Euler–Rayleigh sums for a finite-range well in two dimensions

(a) A particle in two dimensions has H = p² − λv, with ħ = 1, v = 1/r for r < 1 and v = 0 beyond. Enclose the coupling λ₁ above which it has a negative level with angular momentum ℓ = 1. Also bound the next such coupling λ₂ with the same symmetry.
(b) As in (a), with ℓ = 2.
(c) As in (a), with ℓ = 3.

Bounds are rounded outwards (lower ones down, upper ones up). Gaps and percentages come from the rounded numbers as printed.

(a) Writing ψ = re^(iθ)f(r) makes f a radial function in 4 dimensions, with ∇²f = f″ + 3f′/r and weight r³. At zero energy f ∝ 1/r² outside, so f′(1) = −2f(1). The regular solution of −∇²f = λvf is Σ(−λ)ᵏfₖ, with f₀ = 1, and each rⁿ in vfₖ puts rⁿ⁺²/((n + 2)(n + 4)) into fₖ₊₁. With cₖ = fₖ(1) + fₖ′(1)/2, Σ(−λ)ᵏcₖ is entire of order ½ and equals Π(1 − λ/λⱼ). Newton's identities give sₖ = Σλⱼ⁻ᵏ, and sₖ^(−1/k) < λ₁ < sₖ₋₁/sₖ.

Order 1:
  f₁ = r/3
  c₁ = 1/2
  s₁ = c₁ = 1/2
so λ₁ ≥ 2.

Order 2:
  f₂ = r²/24
  c₂ = 1/12
  s₂ = c₁s₁ − 2c₂ = 1/4 − 1/6 = 1/12
so λ₁ ≥ 3.46 and λ₁ ≤ 6.

Order 3:
  f₃ = r³/360
  c₃ = 1/144
  s₃ = c₁s₂ − c₂s₁ + 3c₃ = 1/24 − 1/24 + 1/48 = 1/48
so λ₁ ≥ 3.634 and λ₁ ≤ 4.

Order 4:
  f₄ = r⁴/8640
  c₄ = 1/2880
  s₄ = c₁s₃ − c₂s₂ + c₃s₁ − 4c₄ = 1/96 − 1/144 + 1/288 − 1/720 = 1/180
so λ₁ ≥ 3.6628 and λ₁ ≤ 3.75.

Order 5:
  f₅ = r⁵/302400
  c₅ = 1/86400
  s₅ = c₁s₄ − c₂s₃ + c₃s₂ − c₄s₁ + 5c₅ = 1/360 − 1/576 + 1/1728 − 1/5760 + 1/17280 = 13/8640
so λ₁ ≥ 3.6687 and λ₁ ≤ 3.6924.

So 3.6687 ≤ λ₁ ≤ 3.6924, a gap of 0.65% of λ₁ itself. Numerically (uncertified) λ₁ ≈ 3.67049. On the same scale the lower bounds 2.0000, 3.4600, 3.6340, 3.6628 and 3.6687 miss it by 46%, 5.7%, 0.99%, 0.21% and 0.049%, and the upper bounds 6.0000, 4.0000, 3.7500 and 3.6924 by 63%, 9.0%, 2.2% and 0.60%.

Removing the first term from s₃, which works best, gives λ₂ ≥ (1/48 − 1/3.6924³)^(−1/3) ≥ 10.1, against about 12.3 (uncertified).

(b) Writing ψ = r²e^(2iθ)f(r) makes f a radial function in 6 dimensions, with ∇²f = f″ + 5f′/r and weight r⁵. At zero energy f ∝ 1/r⁴ outside, so f′(1) = −4f(1). The regular solution of −∇²f = λvf is Σ(−λ)ᵏfₖ, with f₀ = 1, and each rⁿ in vfₖ puts rⁿ⁺²/((n + 2)(n + 6)) into fₖ₊₁. With cₖ = fₖ(1) + fₖ′(1)/4, Σ(−λ)ᵏcₖ is entire of order ½ and equals Π(1 − λ/λⱼ).

Order 1:
  f₁ = r/5
  c₁ = 1/4
  s₁ = c₁ = 1/4
so λ₁ ≥ 4.

Order 2:
  f₂ = r²/60
  c₂ = 1/40
  s₂ = c₁s₁ − 2c₂ = 1/16 − 1/20 = 1/80
so λ₁ ≥ 8.9 and λ₁ ≤ 20.

Order 3:
  f₃ = r³/1260
  c₃ = 1/720
  s₃ = c₁s₂ − c₂s₁ + 3c₃ = 1/320 − 1/160 + 1/240 = 1/960
so λ₁ ≥ 9.86 and λ₁ ≤ 12.

Order 4:
  f₄ = r⁴/40320
  c₄ = 1/20160
  s₄ = c₁s₃ − c₂s₂ + c₃s₁ − 4c₄ = 1/3840 − 1/3200 + 1/2880 − 1/5040 = 13/134400
so λ₁ ≥ 10.083 and λ₁ ≤ 10.77.

Order 5:
  f₅ = r⁵/1814400
  c₅ = 1/806400
  s₅ = c₁s₄ − c₂s₃ + c₃s₂ − c₄s₁ + 5c₅ = 13/537600 − 1/38400 + 1/57600 − 1/80640 + 1/161280 = 1/107520
so λ₁ ≥ 10.146 and λ₁ ≤ 10.4.

So 10.146 ≤ λ₁ ≤ 10.400, a gap of 2.5% of λ₁ itself. Numerically (uncertified) λ₁ ≈ 10.1766. On the same scale the lower bounds 4.000, 8.900, 9.860, 10.083 and 10.146 miss it by 61%, 13%, 3.1%, 0.92% and 0.30%, and the upper bounds 20.000, 12.000, 10.770 and 10.400 by 97%, 18%, 5.8% and 2.2%.

Removing the first term from s₃, which works best, gives λ₂ ≥ (1/960 − 1/10.4³)^(−1/3) ≥ 18.7, against about 23.8 (uncertified).

(c) Writing ψ = r³e^(3iθ)f(r) makes f a radial function in 8 dimensions, with ∇²f = f″ + 7f′/r and weight r⁷. At zero energy f ∝ 1/r⁶ outside, so f′(1) = −6f(1). The regular solution of −∇²f = λvf is Σ(−λ)ᵏfₖ, with f₀ = 1, and each rⁿ in vfₖ puts rⁿ⁺²/((n + 2)(n + 8)) into fₖ₊₁. With cₖ = fₖ(1) + fₖ′(1)/6, Σ(−λ)ᵏcₖ is entire of order ½ and equals Π(1 − λ/λⱼ).

Order 1:
  f₁ = r/7
  c₁ = 1/6
  s₁ = c₁ = 1/6
so λ₁ ≥ 6.

Order 2:
  f₂ = r²/112
  c₂ = 1/84
  s₂ = c₁s₁ − 2c₂ = 1/36 − 1/42 = 1/252
so λ₁ ≥ 15.8 and λ₁ ≤ 42.

Order 3:
  f₃ = r³/3024
  c₃ = 1/2016
  s₃ = c₁s₂ − c₂s₁ + 3c₃ = 1/1512 − 1/504 + 1/672 = 1/6048
so λ₁ ≥ 18.2 and λ₁ ≤ 24.

Order 4:
  f₄ = r⁴/120960
  c₄ = 1/72576
  s₄ = c₁s₃ − c₂s₂ + c₃s₁ − 4c₄ = 1/36288 − 1/21168 + 1/12096 − 1/18144 = 1/127008
so λ₁ ≥ 18.87 and λ₁ ≤ 21.

Order 5:
  f₅ = r⁵/6652800
  c₅ = 1/3628800
  s₅ = c₁s₄ − c₂s₃ + c₃s₂ − c₄s₁ + 5c₅ = 1/762048 − 1/508032 + 1/508032 − 1/435456 + 1/725760 = 1/2540160
so λ₁ ≥ 19.09 and λ₁ ≤ 20.

So 19.09 ≤ λ₁ ≤ 20.00, a gap of 4.7% of λ₁ itself. Numerically (uncertified) λ₁ ≈ 19.235. On the same scale the lower bounds 6.00, 15.80, 18.20, 18.87 and 19.09 miss it by 69%, 18%, 5.4%, 1.9% and 0.75%, and the upper bounds 42.00, 24.00, 21.00 and 20.00 by 118%, 25%, 9.2% and 4.0%.

Removing the first term from s₃, which works best, gives λ₂ ≥ (1/6048 − 1/20³)^(−1/3) ≥ 29.1, against about 38.1 (uncertified).